Two qubits with antisymmetric exchange, and two modes with rotating-wave and transverse coupling

With Pauli matrices X, Y, Z and untruncated oscillators a and b, in units of a's quantum,
H = 1.5(Z₁ + Z₂) − 0.5(X₁Z₂ − Z₁X₂) + a†a + b†b + [(0.4X₂ − 0.4iY₂)a† + h.c.] + 0.5(X₁ + X₂)(b + b†).
Bound the ground energy E from below, by sums of squares and by constraints on the ground state's moments.

Bounds are rounded outwards (lower ones down, upper ones up). Gaps and percentages come from the printed numbers, unless stated otherwise.

H is real. A Ritz state with up to 10 quanta gives E ≤ −3.32880180, which is S ≈ 0.167 below the uncoupled level at −3.162. Dropping the squares A†A with A = 0.4X₂ − 0.4iY₂ + a and A†A with A = 0.5(X₁ + X₂) + b leaves −0.82 + 1.5Z₁ + 1.18Z₂ − 0.5(X₁X₂ + X₁Z₂ − Z₁X₂), so E ≥ −3.7261, a gap of 2.4 S.

Any other squares A†A may be dropped too, if what remains acts on the qubits alone. Letting A combine a, a†, b, b† and qubit operators of the same symmetry gives −3.3356, closing 98% of that gap. Further terms in A, the best pair first, with the runners-up in brackets:
Z₂b and Z₂b†: −3.3302, 99.6% closed (in their place, the pair with Z₁Z₂b would reach about −3.3310 and that with X₁X₂b −3.3312).

Pruned and rounded, such a certificate is H = R + Σ Qᵢⱼvᵢ†vⱼ, with Q positive semidefinite and given by its lower triangle:
v = (X₁, iY₁, X₂, iY₂, Z₂, iX₁Y₂, iY₁X₂, a, b, b†),
Q = [0.418; −0.36, 0.327; 0.383, −0.325, 0.519; −0.331, 0.298, −0.458, 0.436; 0.016, −0.018, 0.013, −0.016, 0.004; 0.118, −0.106, 0.106, −0.097, 0.006, 0.037; −0.12, 0.109, −0.109, 0.1, −0.006, −0.035, 0.038; 0, 0, 0.4, −0.4, 0, 0, 0, 1; 0.314, −0.181, 0.339, −0.166, −0.013, 0.059, −0.061, 0, 0.884; 0.186, −0.181, 0.161, −0.166, 0.013, 0.059, −0.061, 0, 0, 0.116].
Expanding reproduces H's terms with oscillators, for example:
X₂a: 0.4
iY₂a: 0.4
X₁b: 0.314 + 0.186 = 0.5
X₂b: 0.339 + 0.161 = 0.5
a†a: 1
b†b: 0.884 + 0.116 = 1
iY₁b: 0.181 − 0.181 = 0
iY₂b: 0.166 − 0.166 = 0
Z₂b: −0.013 + 0.013 = 0
iX₁Y₂b: −0.059 + 0.059 = 0
What remains is R = −1.895 + 0.194X₁ + 0.78Z₁ − 0.186X₂ + 0.584Z₂ − 0.778X₁X₂ − 0.32X₁Z₂ − 0.608Y₁Y₂ + 0.26Z₁X₂ + 0.07Z₁Z₂, whose lowest eigenvalue gives E ≥ −3.371. This short version closes 89% of the first gap.

Allowing every A that is linear in the oscillators is the same as minimizing ⟨H⟩ over moments of degree 2 with all ⟨A†A⟩ ≥ 0, and gives −3.328824. An eigenstate also has ⟨[H, O]⟩ = 0, which that optimum violates. Of the most violated cases, these four gain most, with shares from unrounded bounds:
[H, X₁ab] = −0.5a − 0.5X₁X₂a − 0.4X₁X₂b + 0.4iX₁Y₂b − 2X₁ab + 3iY₁ab + iY₁X₂ab has the mean −5.4e-4. Imposed alone, it closes under 1% of what is left.
[H, X₁b²] = −b − X₁X₂b − 2X₁b² + 3iY₁b² + iY₁X₂b² has the mean −4.7e-4. Imposed alone, it closes under 1% of what is left.
[H, X₁Z₂b] = −0.5Z₂ − 0.5iX₁Y₂ − X₁Z₂b + 3iY₁Z₂b − 0.8(X₁X₂ab − X₁X₂a†b) − 0.8i(X₁Y₂ab + X₁Y₂a†b) − i(X₁Y₂b² + X₁Y₂b†b) has the mean 2.3e-4. Imposed alone, it closes under 1% of what is left.
[H, Z₁X₂b] = −0.5Z₁ − 0.5iY₁X₂ − Z₁X₂b + 3iZ₁Y₂b + 0.8(Z₁Z₂ab − Z₁Z₂a†b) − i(Y₁X₂b² + Y₁X₂b†b) has the mean −2.2e-4. Imposed alone, it closes under 1% of what is left.
A ground state has ⟨O†[H, O]⟩ ≥ 0 as well, since O cannot lower its energy. The cases that limit the fourth moments are
O = a²: ⟨0.8X₂a†²a − 0.8iY₂a†²a + 2a†²a²⟩ ≤ 0.
O = ab: ⟨0.5(X₁a†b†a + X₂a†b†a) + 0.4X₂a†b†b − 0.4iY₂a†b†b + 2a†b†ab⟩ ≤ 0.
O = b²: ⟨X₁b†²b + X₂b†²b + 2b†²b²⟩ ≤ 0.

In the table O runs over the products whose commutator fits the degree, and ⟨Oᵢ†[H, Oⱼ]⟩ is a positive matrix.
constraints | moments | lower bound | gap/S | time
degree 2: squares | 125 | −3.328824 | 1.3e-4 | 30 ms
and [H, O] | 125 | −3.3288107 | 5.3e-5 | 40 ms
and O†[H, O] | 125 | −3.3288107 | 5.3e-5 | 60 ms
degree 4: squares alone | 571 | −3.328824 | 1.3e-4 | 0.5 s
and O†[H, O] for O = a², ab, b² | 571 | −3.3288044 | 1.6e-5 | 0.5 s
and [H, O] | 571 | −3.32880252 | 4.3e-6 | 0.7 s
and O†[H, O] | 571 | −3.32880181* | 6.0e-8 | 2 s
*Proved, but the solver was too inaccurate to tell whether these constraints give more.
Squares of degree 4 alone gain nothing, as their quartic terms cannot cancel. The solver's residuals are bounded with the ground state's ‖aᵏψ‖ ≤ 0.8ᵏ and ‖bᵏψ‖ ≤ 1, which follow from taking those powers for O. Maximizing ⟨H⟩ under the last row's constraints gives E ≤ −3.3288017 with no trial state.

With ⟨H⟩ held below the Ritz bound, the sixth row encloses these moments of the equal mixture of ground states:
moment | first row's optimum (uncertified) | proved
⟨Z₁⟩ | −0.917 | [−0.9174, −0.9173]
⟨Z₂⟩ | −0.872 | [−0.8723, −0.8722]
⟨X₁Z₂⟩ | 0.274 | [0.2738, 0.2739]
⟨Z₁X₂⟩ | −0.382 | [−0.3820, −0.3819]
⟨X₂a⟩ | −0.068 | [−0.0676, −0.0675]
⟨iY₂a⟩ | −0.008 | [−0.0080, −0.0079]
⟨X₁b⟩ | −0.163 | [−0.1633, −0.1632]
⟨X₂b⟩ | −0.199 | [−0.1991, −0.1990]
⟨a²⟩ | 0.024 | [0.0238, 0.0239]